Two-sided bounds on the π ionization energies of dibenzo-p-dioxin

Dibenzo-p-dioxin, C₁₂H₈O₂, has the SMILES c1ccc2c(c1)Oc1ccccc1O2, whose order numbers its heavy atoms. It is held planar, with these (y, z) in Å and their images under y → −y and z → −z: C1 (0.70, 3.59), C3 (−1.40, 2.38), C4 (−0.70, 1.17), O7 (1.43, 0). Hydrogens lie on the outer bisectors, with C–H = 1.09 Å. Ĥ is the Coulomb Hamiltonian of 8 of its 16 valence π electrons (88 electrons in all are frozen) in 9 orbitals: π₅² π₆² π₇² π₈² of Hartree–Fock (RHF) in 6-31G, and the lowest 5 of the 6 virtual π combinations closest to the STO-3G space. Its rounded integrals define a finite-basis problem, not the continuum one. Energies are in eV, with totals counted from E(RHF) = −608.546 Eh. The Fock levels are π₅ −9.73, π₆ −9.69, π₇ −8.95, π₈ −7.99 (14% each on O14 and O7), π₉ 5.27, π₁₀ 5.79, π₁₁ 5.99, π₁₂ 6.59 and π₁₃ 11.71. Percentages are uncertified weights of orbitals on atoms and, below, of vectors in excitations i → a of the RHF determinant (only the largest are listed).

ψ is the lowest of 1368 ¹Ag states (in D₂h). Bound the vertical ionization energies I₁ ≤ I₂ ≤ …, counted within each symmetry, to ²B₃u, ²B₁g and ²Au states of C₁₂H₈O₂⁺ in the same orbitals, with trial spaces of up to n + 1 holes and n particles (1h, 2h1p, …) and sharp floors under higher levels. Bounds are rounded outwards. Widths are taken from the printed bounds; other table entries, intermediate steps and diagnostics use unrounded values.

As exceptions, the intervals for I + ε and comparisons between bounds come from the printed numbers. In the tables, the Ritz value θ₁ is an upper bound, and so is rounded up.

A converged Temple bound fixes ψ's energy at −1.9484. Counted from there, Ritz values θ_j are upper bounds on I_j. Let W be the Gram matrix of their residuals, with W₁₁ = σ₁². Let β_m be level m + 1, rounded down after an untimed diagonalization and proved by a Cholesky factorization, so that I_(m+1) ≥ β_m. If θ_m < β_m, the eigenvalues of the m×m matrix θ_j δ_jk − W_jk/√((β_m − θ_j)(β_m − θ_k)) are lower bounds on I₁ to I_m (Lehmann; Temple for m = 1).

²B₃u has 1512 states, beginning with 91% π₈ hole, 21% π₅ π₇ → π₉, 27% π₆ π₈ → π₉ and 38% π₆ π₈ → π₉, and β₁ = 15.54, β₂ = 15.96 and β₃ = 16.18. The bare π₈ hole has θ = 7.988 + 1.948, and 12% of its variance is from 2h1p terms; its largest part is 14% π₆ π₇ π₈ → π₁₀ π₁₁. At 4h3p, θ₁ = 8.244, θ₂ = 15.586, W₁₁ = 2.264, W₂₂ = 1.616 and |W₁₂| = 0.1720. Temple gives I₁ ≥ 8.244 − 2.264/(15.54 − 8.244) ≈ 7.93. For m = 2 the diagonal is 8.244 − 2.264/7.716 = 7.95 and 15.586 − 1.616/0.374 = 11.27, and the coupling 0.1720/√(7.716×0.374) = 0.101, so I₁ ≥ 7.94 and I₂ ≥ 11.26.
space | size | ms | θ₁ | σ₁ | I₁ ≥ (m = 1) | I₁ ≥ (m = 2) | I₁ ≥ (m = 3) | I₂ without β₁
1h | 1 | 2 | 9.94 | 5.97 | 3.56 | – | – | –
2h1p | 21 | 3 | 9.60 | 5.42 | 4.64 | – | – | ≤ 16.88
3h2p | 156 | 4 | 8.29 | 1.94 | 7.76 | – | – | ≤ 16.44
4h3p | 546 | 20 | 8.25 | 1.50 | 7.93 | 7.94 | 4.60 | [11.26, 15.59]
5h4p | 1071 | 120 | 8.188 | 0.323 | 8.172 | 8.173 | 8.173 | [13.58, 15.57]
6h5p | 1407 | 260 | 8.1860 | 0.197 | 8.1806 | 8.1809 | 8.1810 | [15.529, 15.542]
At 4h3p, m = 3 is 11 times looser than Temple.

²B₁g has 1512 states, beginning with 91% π₇ hole, 26% π₈² → π₁₂, 22% π₈² → π₁₂ and 27% π₅ π₈ → π₉, and β₁ = 14.81, β₂ = 16.18 and β₃ = 16.65. The bare π₇ hole has θ = 8.955 + 1.948, and 7.7% of its variance is from 2h1p terms; its largest part is 12% π₅ π₇ π₈ → π₉ π₁₂. At 2h1p, Temple gives I₁ ≥ 10.685 − 5.432²/(14.81 − 10.685) ≈ 3.53.
space | size | ms | θ₁ | σ₁ | I₁ ≥ (m = 1) | I₁ ≥ (m = 2) | I₁ ≥ (m = 3)
1h | 1 | 2 | 10.91 | 5.74 | 2.47 | – | –
2h1p | 21 | 3 | 10.69 | 5.43 | 3.53 | – | –
3h2p | 156 | 4 | 9.36 | 1.83 | 8.73 | −42.92 | –
4h3p | 546 | 18 | 9.33 | 1.51 | 8.90 | 8.99 | 9.01
5h4p | 1071 | 120 | 9.264 | 0.295 | 9.247 | 9.250 | 9.251
6h5p | 1407 | 260 | 9.2624 | 0.198 | 9.2553 | 9.2567 | 9.2570
At 4h3p, m = 3 is 1.3 times as tight as Temple. At 3h2p, m = 2 is 83 times looser than Temple.

²Au has 1512 states, beginning with 91% π₆ hole, 54% π₈² → π₉, 37% π₇ π₈ → π₁₀ and 38% π₇² → π₉, and β₁ = 14.25, β₂ = 15.89 and β₃ = 16.51. The bare π₆ hole has θ = 9.694 + 1.948, and 6.1% of its variance is from 2h1p terms; its largest part is 13% π₅ π₆ π₈ → π₉ π₁₂. At 2h1p, Temple gives I₁ ≥ 11.456 − 5.417²/(14.25 − 11.456) ≈ 0.95.
space | size | ms | θ₁ | σ₁ | I₁ ≥ (m = 1) | I₁ ≥ (m = 2) | I₁ ≥ (m = 3)
1h | 1 | 2 | 11.65 | 5.67 | −0.68 | – | –
2h1p | 21 | 4 | 11.46 | 5.42 | 0.95 | −98.03 | –
3h2p | 156 | 4 | 10.12 | 1.81 | 9.31 | −19.68 | –
4h3p | 546 | 18 | 10.09 | 1.51 | 9.53 | 9.68 | 9.72
5h4p | 1071 | 120 | 10.023 | 0.292 | 10.002 | 10.008 | 10.009
6h5p | 1407 | 280 | 10.0218 | 0.200 | 10.0122 | 10.0149 | 10.0155
At 6h5p, m = 3 is 1.5 times as tight as Temple. At 3h2p, m = 2 is 37 times looser than Temple.

The best bounds, including those from β, compare with Koopmans' theorem (ε is the Fock level, as rounded) as follows, for the distinct tabulated levels enclosed to within 2 eV:
state | largest part | I | width/I | Koopmans' −ε | I + ε
1 ²B₃u | 91% π₈ hole | [8.1810, 8.1860] | 0.061% | 7.99 | [0.1910, 0.1960]
1 ²B₁g | 91% π₇ hole | [9.2570, 9.2624] | 0.058% | 8.95 | [0.3070, 0.3124]
1 ²Au | 91% π₆ hole | [10.0155, 10.0218] | 0.063% | 9.69 | [0.3255, 0.3318]
2 ²B₃u | 21% π₅ π₇ → π₉ | [15.54, 15.542] | 0.013% | – | –